Three bosons in a double well, in one dimension

Three bosons (ħ = m = 1) move in the continuum on the whole line, in the potential v(x) = −6 exp(−(x + 1.5)²) − 5 exp(−(x − 1.5)²). They have the Gaussian repulsion w(r) = 0.5 exp(−r²). E is the lowest level, and E′ the second level.

Bounds, including those on v, orbital energies and Onsager's cost, are rounded outwards (lower ones down, upper ones up). Tabulated gaps and the percentage recovered come from the printed numbers.

Cutting the line at ±5 with Neumann conditions can only lower E, and v ≥ −0.001 outside. With one, two or three particles out there, their repulsion dropped and the rest bounded as below, the energy is at least −8.554 − 0.001 = −8.555, −4.465 − 2 × 0.001 = −4.467 or −3 × 0.001 = −0.003. So a lower bound for |x| < 5 holds on the whole line, up to −8.555.

Inside the cuts, orbitals 1 to 5 have energies of at least −4.465, −3.619, −1.898, −1.274, −0.253. Dropping w gives E ≥ −3 × 4.465 = −13.395.

Onsager: w is positive definite, so the three particles with countercharges 2.2 and 0.3 at −1.5 and 1.5 have energy ≥ 0, self-terms included. In place of their repulsion, v gains 2.2w(|x + 1.5|) + 0.3w(|x − 1.5|), at a cost of ½(3 + 2.2² + 0.3²)w(0) + 0.66w(3) ≤ 1.983. The new levels inside the cuts give E ≥ −3 × 3.542 − 1.983 = −12.609, recovering 70% of w's effect (about 1.12).

A preliminary trial state gives E ≤ −12.27. Bazley's inequality w ≥ P[P(w + c)⁻¹P]⁻¹P − c holds for any projection P and shift c > 0. If P keeps the orbital products with energy under the cutoff −12.27 + 3c, all others stay at or above −12.27, and a finite matrix gives the bound. Projected singly, the pairs in the orbitals (1,1,1), even or odd under exchange, would trade means for harmonic means:
pair | number | ⟨w⟩ | 1/⟨1/(w + 0.3)⟩ − 0.3
(1,1) even | 3 | 0.378 | 0.348
First order is about −13.395 + 3 × 0.378 ≈ −12.261. The cutoff −11.37 keeps three states and gives −12.353. The best trial state's main configurations in the first eight orbitals have these uncertified weights.
orbitals | energy | in that matrix's lowest state | in the best trial state
(1,1,1) | −3 × 4.465 = −13.395 | 0.9733 | 0.9362
(1,1,2) | −2 × 4.465 − 3.619 = −12.549 | 0.0267 | 0.0608
(1,1,5) | −2 × 4.465 − 0.253 = −9.183 | left out | 0.0014
(1,3,3) | −4.465 − 2 × 1.898 = −8.261 | left out | 0.0005
(1,1,4) | −2 × 4.465 − 1.274 = −10.204 | left out | 0.0004
all others | – | under 0.0005 | 0.0007

Rayleigh–Ritz with walls at ±5 gives upper bounds, and gaps are relative to w's effect, 1.12.
c | cutoff | Neumann states | lower | upper | gap | time
0.3 | −11.37 | 3 | −12.353 | −12.266 | 7.8% | 40 ms
1 | −9.27 | 8 | −12.302 | −12.267 | 3.1% | 40 ms
2 | −6.27 | 32 | −12.2823 | −12.2784 | 0.35% | 40 ms
3 | −3.27 | 83 | −12.28029 | −12.27933 | 0.086% | 40 ms
5 | 2.73 | 296 | −12.279626 | −12.279554 | 0.0064% | 90 ms
10 | 17.73 | 1153 | −12.2795759 | −12.2795720 | 0.00035% | 0.94 s
At the fixed cutoff 2.73, c = 0.25 gives −12.280493, c = 2.5 gives −12.279690, c = 5 gives −12.279626 and c = 5.5 gives only the omitted states' 2.73 − 3 × 5.5 = −13.77. Altogether −12.2795759 ≤ E ≤ −12.2795720. Even without w, the enclosures of the orbital energies would leave a gap of 2.0×10⁻⁶.

The same method encloses the other states.
state | bound without w (inside the cuts) | main orbitals and weight | lower | upper | minus E
second level | −12.549 | (1,1,2), 94% | −12.1561083 | −12.1561048 | [0.1234637, 0.1234711]
third level | −11.703 | (1,2,2), over 99% | −11.3296903 | −11.3296849 | [0.9498817, 0.9498910]

Other repulsions give:
w | E | E′ − E
0.05 exp(−r²) | [−13.27885, −13.27884] | [0.77090, 0.77092]
0.125 exp(−r²) | [−13.10947, −13.10946] | [0.65935, 0.65937]
0.25 exp(−r²) | [−12.82887, −12.82885] | [0.47506, 0.47509]
0.75 exp(−r²) | [−11.98189, −11.98187] | [0.26504, 0.26509]